Magnetization curves of an Ising model on the square-kagome lattice, with J₁, J₂, J₃ and J₆

The infinite square-kagome lattice has sites (−1,−1), (1,−1), (−1,1), (1,1) of type A and (3,0), (0,3) of type B, repeated with periods (6,0) and (0,6), with metric R² = x² + y². Each site has a spin σ = ±1, and H = Σ J σᵢσⱼ, counting each pair once, with couplings labelled by symmetry class.

class | R² | example | pairs per site
1 | 4 | (−1,1) to (1,1), A–A | 2/3
2 | 5 | (1,1) to (3,0), A–B | 4/3
3 | 8 | (−1,−1) to (1,1), A–A | 1/3
6 | 18 | (3,0) to (0,3), B–B | 2/3

Bound the least energy per site E₀ at each magnetization M from 0 to 1, for (J₁, J₂, J₃, J₆) = (20, −17, 5, 1), (8, 2, 1, 1), (12, 6, −4, 5), (5, 5, 1, 1) and (8, 6, 1, 1).

With spatial averages M = ⟨σ⟩ and C = ⟨σᵢσⱼ⟩, the energy per site is E = (2/3)J₁C₁ + (4/3)J₂C₂ + (1/3)J₃C₃ + (2/3)J₆C₆. An inequality that holds in every state of a small cluster can be averaged over all the cluster's symmetry images. That makes it a linear constraint on these moments in any configuration, periodic or not. Below, a, b, c, … are the values on a cluster's sites, in order, and brackets give the classes of their pairs. Coexisting domains of two structures attain the chord between their points (M, E). Kanamori's method proves a chord to be E₀ by writing E minus the chord as a sum of nonnegative terms. Overall M = (2M_A + M_B)/3.

For (20, −17, 5, 1), E = (40/3)C₁ − (68/3)C₂ + (5/3)C₃ + (2/3)C₆. A search of periodic cells suggests these structures, with moments (M_A, M_B, C₁, C₂, C₃, C₆):
I: σ = +1 only at (1,−1), (3,0), (1,1), (5,1), (−1,5), with periods (6,6), (6,−6) (12-site cell); (0, −1/2, 0, 1/2, −1, 0); M = −1/6, E = −13
II: σ = −1 only at (1,−1), (3,0), (1,1), (5,1), (−1,5), with periods (6,6), (6,−6) (12-site cell); (0, 1/2, 0, 1/2, −1, 0); M = 1/6, E = −13
III: σ = −1 only where x − y ≡ 1 mod 3 (6-site cell); (1/2, 1, 0, 1/2, 0, 1); M = 2/3, E = −32/3
IV: σ = +1 everywhere; (1, 1, 1, 1, 1, 1); M = 1, E = −7

On the triangle a (3,0), b (1,1), c (0,3) [types BAB; ab, bc in class 2; ac in 6], ⟨(a−b+c)²⟩ = 3 − 4C₂ + 2C₆ ≥ 1, as the sum is odd, so L₁ = 1 − 2C₂ + C₆ ≥ 0.
On the triangle a (1,−1), b (3,0), c (1,1) [types ABA; ac in 1; ab, bc in 2], (a−b+c)² ≥ 1 gives L₂ = 1 + C₁ − 2C₂ ≥ 0.
On (1,−1), (−1,1), (1,1) [types AAA; ac, bc in 1; ab in 3], (a+b+c)² ≥ 1 gives L₃ = 1 + 2C₁ + C₃ ≥ 0.
Chord I–II is exact, as E + 13 = (2/3)L₁ + (32/3)L₂ + (4/3)L₃ + (1/3)(1 + C₃) ≥ 0.
On (−1,−1), (1,1) [types AA; in class 3], L₄ = ⟨(1−a)(1−b)⟩ = 1 − 2M_A + C₃ ≥ 0.
On (3,0), (0,3) [types BB; in class 6], L₅ = ⟨(1−a)(1−b)⟩ = 1 − 2M_B + C₆ ≥ 0.
On (3,0), (1,1) [types BA; in class 2], L₆ = ⟨(1−a)(1+b)⟩ = 1 + M_A − M_B − C₂ ≥ 0.
On the square a (−1,−1), b (1,−1), c (−1,1), d (1,1) [types AAAA; ab, ac, bd, cd in 1; ad, bc in 3], ⟨(a+b+c+d−1)²⟩ = 5 − 8M_A + 8C₁ + 4C₃ ≥ 1, so L₇ = 1 − 2M_A + 2C₁ + C₃ ≥ 0.
Chord II–III is exact, as E − ((14/3)M − 124/9) = (101/9)L₂ + (11/18)L₄ + (2/3)L₅ + (2/9)L₆ + (19/18)L₇ ≥ 0.
On (−1,1), (1,1) [types AA; in class 1], L₈ = ⟨(1−a)(1−b)⟩ = 1 − 2M_A + C₁ ≥ 0.
Chord III–IV is exact, as E − (11M − 18) = (34/3)L₂ + (5/3)L₄ + (2/3)L₅ + 2L₈ + (7/3)(1 − M_B) ≥ 0.

So in a field, with energy E − hM, M = 1/6 for 0 < h < 14/3, M = 2/3 for 14/3 < h < 11 and M = 1 for h > 11. A linear program at fixed M also bounds E₀, starting from the range that the one-site moments leave each term alone (Fréchet's inequalities). The table gives its bound at the M of II and III as larger clusters are admitted, and the worst gap there, relative to the 461/36 by which II beats a random arrangement with the same M, which has E = −7/36.

M | 1/6 | 2/3 | gap
each term alone (Fréchet) | −298/9 | −157/9 | 157%
plus L on ≤ 3 sites | −13 | −32/3 | 0
plus L on ≤ 4 sites | −13 | −32/3 | 0

For (8, 2, 1, 1), E = (16/3)C₁ + (8/3)C₂ + (1/3)C₃ + (2/3)C₆. The candidates are:
V: σ = −1 only where 2x − y ≡ 3 mod 6 (6-site cell); (0, 0, −1, 0, 1, −1); M = 0, E = −17/3
VI: σ = −1 only where x + y ≡ 1, 2 mod 3 (6-site cell); (0, 1, −1, 0, 1, 1); M = 1/3, E = −13/3
III: M = 2/3, E = 2
IV: M = 1, E = 9

On the sites of L₂, (a+b+c)² ≥ 1 gives L₉ = 1 + C₁ + 2C₂ ≥ 0.
Chord V–VI is exact, as E − (4M − 17/3) = (2/3)L₅ + (4/3)L₇ + (4/3)L₉ + (4/3)(1 + C₁) + (1 − C₃) ≥ 0.
On the sites of L₆, L₁₀ = ⟨(1−a)(1−b)⟩ = 1 − M_A − M_B + C₂ ≥ 0.
Chord VI–III is exact, as E − (19M − 32/3) = (7/6)L₂ + (2/3)L₅ + (1/3)L₇ + (7/2)L₈ + 5L₁₀ ≥ 0.
Chord III–IV is exact, as E − (21M − 12) = (3/2)L₂ + (1/3)L₄ + (2/3)L₅ + (23/6)L₈ + (17/3)L₁₀ ≥ 0.
So M = 0 for 0 < h < 4, M = 1/3 for 4 < h < 19, M = 2/3 for 19 < h < 21 and M = 1 for h > 21. At M = 0 the linear program's bound, with Fréchet's inequalities always kept, drops from −17/3 to −25/3 without L₉. No other single L matters there.

For (12, 6, −4, 5), E = 8C₁ + 8C₂ − (4/3)C₃ + (10/3)C₆. The candidates are:
V: M = 0, E = −38/3
VI: M = 1/3, E = −6
VII: σ = −1 only where x ≡ 0 mod 2 (6-site cell); (1, 0, 1, 0, 1, −1); M = 2/3, E = 10/3
IV: M = 1, E = 18

On a (1,−1), b (3,0), c (−1,1), d (1,1), e (0,3) [types ABAAB], add these lines, whose means follow the arrows:
  −(a + c) − 2d → −4M_A
  −2(b + e) → −4M_B
  ad + cd → 2C₁
  2(ab + bd + ce + de) → 8C₂
  −2ac → −2C₃
  2be → 2C₆
Over 2⁵ states the least sum is −6, so L₁₁ = 3 − 2M_A − 2M_B + C₁ + 4C₂ − C₃ + C₆ ≥ 0.
Chord V–VI is exact, as E − (20M − 38/3) = (4/3)L₅ + (4/3)L₇ + (10/3)L₈ + 2L₁₁ + (2/3)(1 − C₃) ≥ 0.
Chord VI–VII is exact, as E − (28M − 46/3) = 2L₅ + (20/3)L₈ + (8/3)L₁₀ + (4/3)L₁₁ ≥ 0.
Chord VII–IV is exact, as E − (44M − 26) = (10/3)L₅ + 8L₈ + 8L₁₀ + (16/3)(1 − M_A) + (4/3)(1 − C₃) ≥ 0.
So M = 0 for 0 < h < 20, M = 1/3 for 20 < h < 28, M = 2/3 for 28 < h < 44 and M = 1 for h > 44.

For (5, 5, 1, 1), E = (10/3)C₁ + (20/3)C₂ + (1/3)C₃ + (2/3)C₆. The candidates are:
VIII: σ = +1 only at (0,−3), (−1,1), (1,1), (−1,5), (1,5), with periods (6,6), (6,−6) (12-site cell); (0, −1/2, 0, −1/2, −1, 0); M = −1/6, E = −11/3
IX: σ = −1 only at (0,−3), (−1,1), (1,1), (−1,5), (1,5), with periods (6,6), (6,−6) (12-site cell); (0, 1/2, 0, −1/2, −1, 0); M = 1/6, E = −11/3
X: σ = −1 only where x + y ≡ 2, 4, 9 mod 12 (12-site cell); (1/2, 0, 0, −1/2, 0, 0); M = 1/3, E = −10/3
VII: M = 2/3, E = 3
IV: M = 1, E = 11

On the sites of L₁, (a+b+c)² ≥ 1 gives L₁₂ = 1 + 2C₂ + C₆ ≥ 0.
Chord VIII–IX is exact, as E + 11/3 = (1/3)L₃ + (8/3)L₉ + (2/3)L₁₂ ≥ 0.
On a (1,−1), b (−3,0), c (3,0), d (−1,1), e (1,1), f (0,3) [types ABBAAB], add:
  −a − 2(d + e) → −5M_A
  −b − 2(c + f) → −5M_B
  ae + de → 2C₁
  ac + bd + ce + df + ef → 5C₂
  bf + cf → 2C₆
  cd − ab → 0, in a further class 5, with R² = 17
Over 2⁶ states the least sum is −5, so L₁₃ = 5 − 5M_A − 5M_B + 2C₁ + 5C₂ + 2C₆ ≥ 0.
Chord IX–X is exact, as E − (2M − 4) = (1/3)L₇ + (5/2)L₉ + (1/4)L₁₀ + (1/2)L₁₂ + (1/12)L₁₃ ≥ 0.
Chord X–VII is exact, as E − (19M − 29/3) = (1/3)L₄ + (17/6)L₈ + (61/12)L₁₀ + (1/6)L₁₂ + (1/4)L₁₃ ≥ 0.
Chord VII–IV is exact, as E − (24M − 13) = (1/3)L₄ + (2/3)L₅ + (10/3)L₈ + (20/3)L₁₀ + 2(1 − M_A) ≥ 0.
So M = 1/6 for 0 < h < 2, M = 1/3 for 2 < h < 19, M = 2/3 for 19 < h < 24 and M = 1 for h > 24.

For (8, 6, 1, 1), E = (16/3)C₁ + 8C₂ + (1/3)C₃ + (2/3)C₆. The candidates are:
V: M = 0, E = −17/3
VI: M = 1/3, E = −13/3
XI: σ = −1 only at (0,−3), (−1,1), (−1,5), with periods (6,6), (6,−6) (12-site cell); (1/2, 1/2, 0, 0, 0, 0); M = 1/2, E = 0
III: M = 2/3, E = 14/3
IV: M = 1, E = 43/3

Chord V–VI is exact, as E − (4M − 17/3) = (1/3)L₅ + (2/3)L₇ + (1/3)L₈ + (10/3)L₉ + (1/3)L₁₁ ≥ 0.
Chord VI–XI is exact, as E − (26M − 13) = (1/3)L₅ + (1/3)L₇ + (13/3)L₈ + (43/6)L₁₀ + (1/6)L₁₃ ≥ 0.
Chord XI–III is exact, as E − (28M − 14) = (1/6)L₄ + (2/3)L₅ + (1/6)L₇ + 5L₈ + 8L₁₀ ≥ 0.
Chord III–IV is exact, as E − (29M − 44/3) = (1/6)L₂ + (1/3)L₄ + (2/3)L₅ + (31/6)L₈ + (25/3)L₁₀ ≥ 0.
So M = 0 for 0 < h < 4, M = 1/3 for 4 < h < 26, M = 1/2 for 26 < h < 28, M = 2/3 for 28 < h < 29 and M = 1 for h > 29.

The searches whose results were kept took 0.08 s, with candidate clusters and inequalities already listed.